⁷⁴Ni in the p3/2–f5/2–p1/2–g9/2 shell model with pairing and quadrupole forces

⁷⁴Ni is modelled as 18 neutrons outside an inert ⁵⁶Ni core, in the finite basis of the orbits 1p3/2, 0f5/2, 1p1/2 and 0g9/2 at ε = 0, 0.8, 1.1 and 3.5 MeV. They interact only through pairing of time-reversed states, with G = 0.3 MeV (so that a J = 0 pair in one orbit gains (j + ½)G), and the force −0.05 MeV·(r₁r₂/b²)² P₂(cos θ₁₂) between distinct nucleons, for oscillator orbitals of length b. Bound the ground-state energy E, the lowest of 701 levels.

Bounds are rounded outwards (lower ones down, upper ones up). Gaps come from the printed numbers, and each set of other percentages is rounded to sum to 100%, counting any unlisted rest.

Some diagonal elements of the interaction V, in MeV:
f5/2–f5/2, J = 0, 2, 4: −1.13, −0.02, 0.12
f5/2–p1/2, J = 2, 3: −0.03, 0.14
f5/2–g9/2, J = 2…7: −0.24, −0.08, 0.06, 0.15, 0.11, −0.13
p1/2–p1/2, J = 0: −0.30
p1/2–g9/2, J = 4, 5: 0, 0
g9/2–g9/2, J = 0, 2, 4, 6, 8: −1.87, −0.24, −0.01, 0.18, 0.07
Between J = 0 pairs in p3/2, f5/2, p1/2, g9/2, V ≈ [−0.80, −0.78, −0.71, −0.95; −0.78, −1.13, −0.76, −1.16; −0.71, −0.76, −0.30, −0.67; −0.95, −1.16, −0.67, −1.87].

Average over all determinants of (p3/2)⁴ (f5/2)⁶ (p1/2)² (g9/2)⁶. Pair counts times means of the unrounded V are 6·(−0.0325) for p3/2–p3/2, 24·0.0100 for p3/2–f5/2, 8·0.1013 for p3/2–p1/2, 15·(−0.0137) for f5/2–f5/2, 12·0.0700 for f5/2–p1/2, 1·(−0.3000) for p1/2–p1/2 and 15·0.0074 for g9/2–g9/2, with a mean of 0 for the other 72 pairs. With Σε = 28, this centroid gives E ≤ 29.31.

H is the sum over 153 pairs of V + (ε₁ + ε₂)/17, whose lowest eigenvalues are at least −3.534 (J = 0⁺), −0.294 (J = 2⁺), −0.198 (J = 0⁺) and −0.103 (J = 1⁺). So E ≥ 153·(−3.534) ≥ −540.71.

Minimizing ⟨H⟩ over two-body density matrices that obey necessary conditions gives a lower bound. Coupled to good angular momentum, the matrix has 65 entries. D, Q and G require ⟨O†O⟩ ≥ 0 for O = aa, a†a† and a†a, and T1 and T2 require ⟨O†O + OO†⟩ ≥ 0 for a†a†a† and a†a†a, in blocks labelled by the rank and parity of O. Where a row's optimum clearly violates a block not yet imposed, one is named.
conditions | blocks, largest size | E ≥ | gap | violated eigenvalue | time
D | 13, 6 | −540.628 | 14918% | G(1⁺): −17 | 20 ms
DQ | 26, 6 | 11.509 | 369% | G(1⁺): −0.55 | 30 ms
DG | 29, 9 | 24.108 | 37% | Q(2⁺): −0.31 | 60 ms
DQG | 42, 9 | 25.368 | 3.9% | T2(3/2⁺): −0.070 | 80 ms
+T1 | 63, 16 | 25.368 | 3.9% | T2(3/2⁺): −0.070 | 0.2 s
+T2 | 88, 50 | 25.502 | 0.34% | – | 1 s
From above, Hartree–Fock (0.1 s) gives 28.434, seniority 0 (9 states, 5 ms) gives 25.537 and diagonalization in the better parity sector (365 states, 60 ms) gives 25.515. So 25.502 ≤ E ≤ 25.515 MeV, with the lower bound from the +T2 row, whose own certificate isn't printed. Gaps to that upper bound are shares of 3.795 MeV, the trial state's gain below the centroid.

In the trial state, the DQG certificate's squares make up its gap of 0.147 MeV (Q 86%, G 14%). Of its 16 G blocks, these matter most. Listed, from unrounded values, are the lowest eigenvalue at the DQ optimum, the MeV lost if the block is dropped, its squares' value in the trial state, and the main transitions in its leading square.
block | eigenvalue | loss | value | transitions
(1⁺) | −0.55 | 0.060 | <0.001 | 37% g9/2→g9/2, 36% f5/2→f5/2, 20% p3/2→p3/2
(3⁺) | −0.55 | 0.018 | 0.01 | 32% p1/2→f5/2, 25% f5/2→f5/2, 18% f5/2→p1/2
(4⁻) | −0.39 | 0.0098 | 0.003 | 75% g9/2→p3/2, 15% g9/2→p1/2, 4% g9/2→f5/2
(3⁻) | −0.32 | 0.0097 | 0.002 | 76% g9/2→p3/2, 19% g9/2→f5/2

The orbits' occupations (uncertified), and the number of pairs in the fullest J = 0 state, with I the total spin:
optimum | p3/2 | f5/2 | p1/2 | g9/2 | pairs | ⟨I²⟩
DQ | 3.66 | 5.39 | 1.71 | 7.23 | 6.56 | −150.6
DQG | 3.91 | 5.81 | 1.88 | 6.40 | 2.05 | 0.0
+T1 | 3.91 | 5.81 | 1.88 | 6.40 | 2.05 | 0.0
+T2 | 3.91 | 5.80 | 1.89 | 6.40 | 2.05 | 0.0
Hartree–Fock | 4.00 | 6.00 | 2.00 | 6.00 | 1.00 | 16.0
seniority 0 | 3.91 | 5.81 | 1.89 | 6.38 | 2.05 | 0
diagonalization | 3.91 | 5.81 | 1.89 | 6.39 | 2.05 | 0

The lowest level of each of these spins, with the same H, has these two lower bounds and upper bound:
I | DQG | +T2 | E ≤
0 | 25.36 | 25.50 | 25.52
2 | 25.45 | 25.64 | 27.69
4 | 25.66 | 26.01 | 28.09
6 | 26.03 | 26.58 | 28.05
8 | 26.64 | 27.39 | 28.08
10 | 27.57 | 28.43 | 29.56
Above the I = 0 level, I = 2 lies at 0.12 to 2.19, I = 6 lies at 1.06 to 2.55 and I = 8 lies at 1.87 to 2.58 MeV, and I = 4 and 10 lie above it too.